Ising model on the half-garnet lattice, with J₁, J₂ and J₄′

The infinite half-garnet lattice has sites (3,0,−2), (2,1,0), (−2,3,0), (0,2,1), (1,0,2), (0,−2,3), repeated with periods (4,4,4), (4,−4,4) and (−4,4,4), with metric R² = x² + y² + z². Each site has a spin σ = ±1, and H = Σ J σᵢσⱼ, counting each pair once, with couplings labelled by symmetry class.

class | R² | example | pairs per site
1 | 6 | (2,1,0) to (0,2,1) | 2
2 | 20 | (2,1,0) to (−2,3,0) | 2
4′ | 38 | (−6,1,0) to (0,2,1) | 2

Bound the ground-state energy per site, E₀, for (J₁, J₂, J₄′) = (6, 2, 1), (4, 4, 1), (2, −1, 1) and (6, −1, −2).

With spatial averages C = ⟨σᵢσⱼ⟩, the energy per site is E = 2J₁C₁ + 2J₂C₂ + 2J₄′C₄′. An inequality that holds in every state of a small cluster can be averaged over all the cluster's symmetry images. That makes it a linear constraint on these moments in any configuration, periodic or not. Below, a, b, c, … are the values on a cluster's sites, in order, and brackets give the classes of their pairs. Each step adds a constraint that the last optimum violates, and minimizes E again. The steps were picked from a wider search, with the final certificate known.

For (6, 2, 1), E = 12C₁ + 4C₂ + 2C₄′. Term by term, E ≥ −18 at the moments (C₁, C₂, C₄′) = (−1, −1, −1).
On the triangle a (2,1,0), b (−2,3,0), c (0,2,1) [ac, bc in class 1; ab in 2], ⟨(a+b+c)²⟩ = 3 + 4C₁ + 2C₂ ≥ 1, as the sum is odd, so L₁ = 1 + 2C₁ + C₂ ≥ 0. It was −2 at the last optimum; now linear programming gives E ≥ −10 at (−1, 1, −1).
On the equilateral triangle a (2,1,0), b (0,2,1), c (1,0,2) [all pairs in class 1], (a+b+c)² ≥ 1 gives L₂ = 1 + 3C₁ ≥ 0. It was −2; now E ≥ −22/3 at (−1/3, −1/3, −1).
On (2,1,0), (6,3,0), (0,2,1) [ac in 1; ab in 2; bc in 4′], (a+b+c)² ≥ 1 gives L₃ = 1 + C₁ + C₂ + C₄′ ≥ 0. It was −2/3; now E ≥ −6 at (−1/3, −1/3, −1/3).
The certificate is E + 6 = 2L₁ + 2L₂ + 2L₃, in which no term is negative. From above, a search of periodic cells suggests σ = −1 only where 2x + 2y + z ≡ 0, 3, 6, 7 mod 8 (12-site cell). Per cell 16 of 24, 16 of 24 and 16 of 24 pairs are antiparallel, which matches the optimum, so E₀ = −6.
Relative to the ordering energy (a uniformly random configuration’s energy minus this one’s), 6, the gap went 200%, 67%, 22%, 0, and dropping one constraint reopens it to 22% (L₁), 67% (L₂) or 22% (L₃). For general couplings the multipliers are 2J₂ − 2J₄′ on L₁, (2J₁ − 4J₂ + 2J₄′)/3 on L₂ and 2J₄′ on L₃. Varying J₂ alone, the proof holds for 1 ≤ J₂ ≤ 7/2. Above 7/2 the structure is beaten by σ = −1 only where x − y + z ≡ 3 mod 4 (6-site cell), with moments (0, −1, 0).

For (4, 4, 1), E = 8C₁ + 8C₂ + 2C₄′. With L₁ to L₃, E ≥ −8 at (0, −1, 0).
The certificate is E + 8 = 3L₁ + 2L₃ + 3(1 + C₂). Take σ = −1 only where x − y + z ≡ 3 mod 4 (6-site cell). Per cell 6 of 12, 12 of 12 and 6 of 12 pairs are antiparallel, which matches the optimum, so E₀ = −8.
Relative to the ordering energy, 8, dropping one constraint reopens the gap to 25% (L₁) or 25% (L₃). As C₁ = (1/2)L₁ − (1/2)(1 + C₂), any configuration within ε of E₀ has −(1/6)ε ≤ C₁ ≤ (1/6)ε.

For (2, −1, 1), E = 4C₁ − 2C₂ + 2C₄′. With L₁ to L₃, E ≥ −16/3 at (−1/3, 1, −1).
On the sites of L₃, (b+c−a)² ≥ 1 gives L₄ = 1 − C₁ − C₂ + C₄′ ≥ 0. It was −2/3; now E ≥ −4 at (−1/3, 1, −1/3).
The certificate is E + 4 = 2L₂ + 2L₄. Take σ = +1 only where z ≡ 1 mod 2 (6-site cell). Per cell 8 of 12, 0 of 12 and 8 of 12 pairs are antiparallel, which matches the optimum, so E₀ = −4.
Relative to the ordering energy, 4, the gap went 33%, 0, and dropping one constraint reopens it to 100% (L₂) or 33% (L₄). For general couplings the multipliers are (2J₁ + 2J₄′)/3 on L₂, 2J₄′ on L₄ and −2J₂ − 2J₄′ on (1 − C₂). Varying J₂ alone, the proof holds for J₂ ≤ −1.

For (6, −1, −2), E = 12C₁ − 2C₂ − 4C₄′. With L₁ to L₄, E ≥ −10 at (−1/3, 1, 1).
On the sites of L₃, (a−b+c)² ≥ 1 gives L₅ = 1 + C₁ − C₂ − C₄′ ≥ 0. It was −4/3; now E ≥ −22/3 at (−1/3, −1/3, 1).
On a (0,−2,3), b (6,−3,4), c (5,−4,−2), d (4,2,−1), e (−2,3,0), f (−1,4,2) [ef in 1; ab, bc, cd, de, fa in 4′], one of a = b, b = c, c = d, d = e, e ≠ f, f = a must fail. Their failure rates obey 5(1 − C₄′)/2 + (1 + C₁)/2 ≥ 1, or L₆ = 4 + C₁ − 5C₄′ ≥ 0. It was −4/3; now E ≥ −34/5 at (−1/3, −1/15, 11/15).
On a (−2,−3,−4), b (−4,−2,−3), c (−3,−4,−2), d (−5,0,−2), e (−3,4,−2), f (−4,−6,−1), g (−4,2,−1), k (−2,−5,0), l (−6,1,0), m (2,1,0), o (−2,3,0), p (0,−6,1), r (0,2,1), s (−1,−4,2), t (1,0,2), u (−1,4,2), v (0,−2,3), w (−2,−3,4), add these lines, whose means follow the arrows:
  4(cf + eg + ps + ru) + 2(ac + ck + eo + fk + gl + go + kp + ks + mr + or + ou + sw) + ab + bc + dg + dl + mt + rt + sv + vw → 48C₁
  2(eu + fp) − 2(bg + cd + cs + gr + rv + st) → −8C₂
  −2(be + cg + df + pt + rs + uv) − 3(as + cw + gm + lr) → −24C₄′
  af + el + mu + pw − (ad + bl + mv + tw) → 0, in a further class 3, with R² = 22
  ag + cl + ms + rw − (ap + em + fw + lu) → 0, in a further class 4, with R² = 38
  br + ct + ds + gv − 2(am + lw) → 0, in a further class 5′, with R² = 48
Over 2¹⁸ states the least sum is −32, so L₇ = 4 + 6C₁ − C₂ − 3C₄′ ≥ 0. It was −2/15; now E ≥ −20/3 at (−1/3, 0, 2/3).
The certificate is E + 20/3 = (5/3)L₂ + L₅ + L₇. Take σ = −1 only at (−1,−4,−14), (1,0,−14), (0,6,−13), (−2,−3,−12), (2,−1,−12), (4,6,−11), (3,0,−10), (−3,4,−10), (−4,2,−9), (2,1,−8), (6,3,−8), (0,2,−7), (−1,−4,−6), (1,8,−6), (2,−1,−4), (−2,5,−4), (4,6,−3), (3,0,−2), (5,4,−2), (−4,2,−1), (−6,1,0), (6,3,0), (0,2,1), (−1,−4,2), (1,0,2), (0,6,3), (−2,−3,4), (2,−1,4), (4,−2,5), (−5,0,6), (5,4,6), (−4,2,7), (2,1,8), (6,3,8), (0,−6,9), (1,0,10), (−1,4,10), (0,6,11), (−2,−3,12), (2,7,12), (4,−2,13), (3,0,14), (5,4,14), (−4,2,15), (2,1,16), (−2,3,16), (0,−6,17), with periods (8,8,0), (8,−8,0), (0,0,32) (96-site cell). Per cell 128 of 192, 96 of 192 and 40 of 192 pairs are antiparallel, and the moments are (−1/3, 0, 7/12), so −20/3 ≤ E₀ ≤ −19/3. The gap, 1/12 + 1/4 = 1/3, comes from L₅ = 1/12 and L₇ = 1/4. The search did not close it.
Relative to the ordering energy, 19/3, the gap went 58%, 16%, 7.4%, 5.3%, and dropping one constraint widens it to 58% (L₂), 16% (L₅) or 7.4% (L₇). The simpler choice of σ = −1 only at (0,−2,−5), (4,−2,−3), (3,0,−2), (5,4,−2), (−4,2,−1), (−6,1,0), (6,3,0), (0,−6,1), (0,2,1), (−1,−4,2), (7,−4,2), (1,0,2), (9,0,2), (0,6,3), (6,5,4), (2,7,4), (4,−2,5), (−5,0,6), (5,4,6), (−4,2,7), (2,1,8), with periods (8,8,8), (8,−8,8), (−8,8,8) (48-site cell) has moments (−1/3, 1/12, 1/2), so the certificate's nonzero terms are L₅ = 1/12 and L₇ = 5/12, and it lies 1/12 + 5/12 = 1/2 above the lower bound.

The searches whose results were kept took 1 s.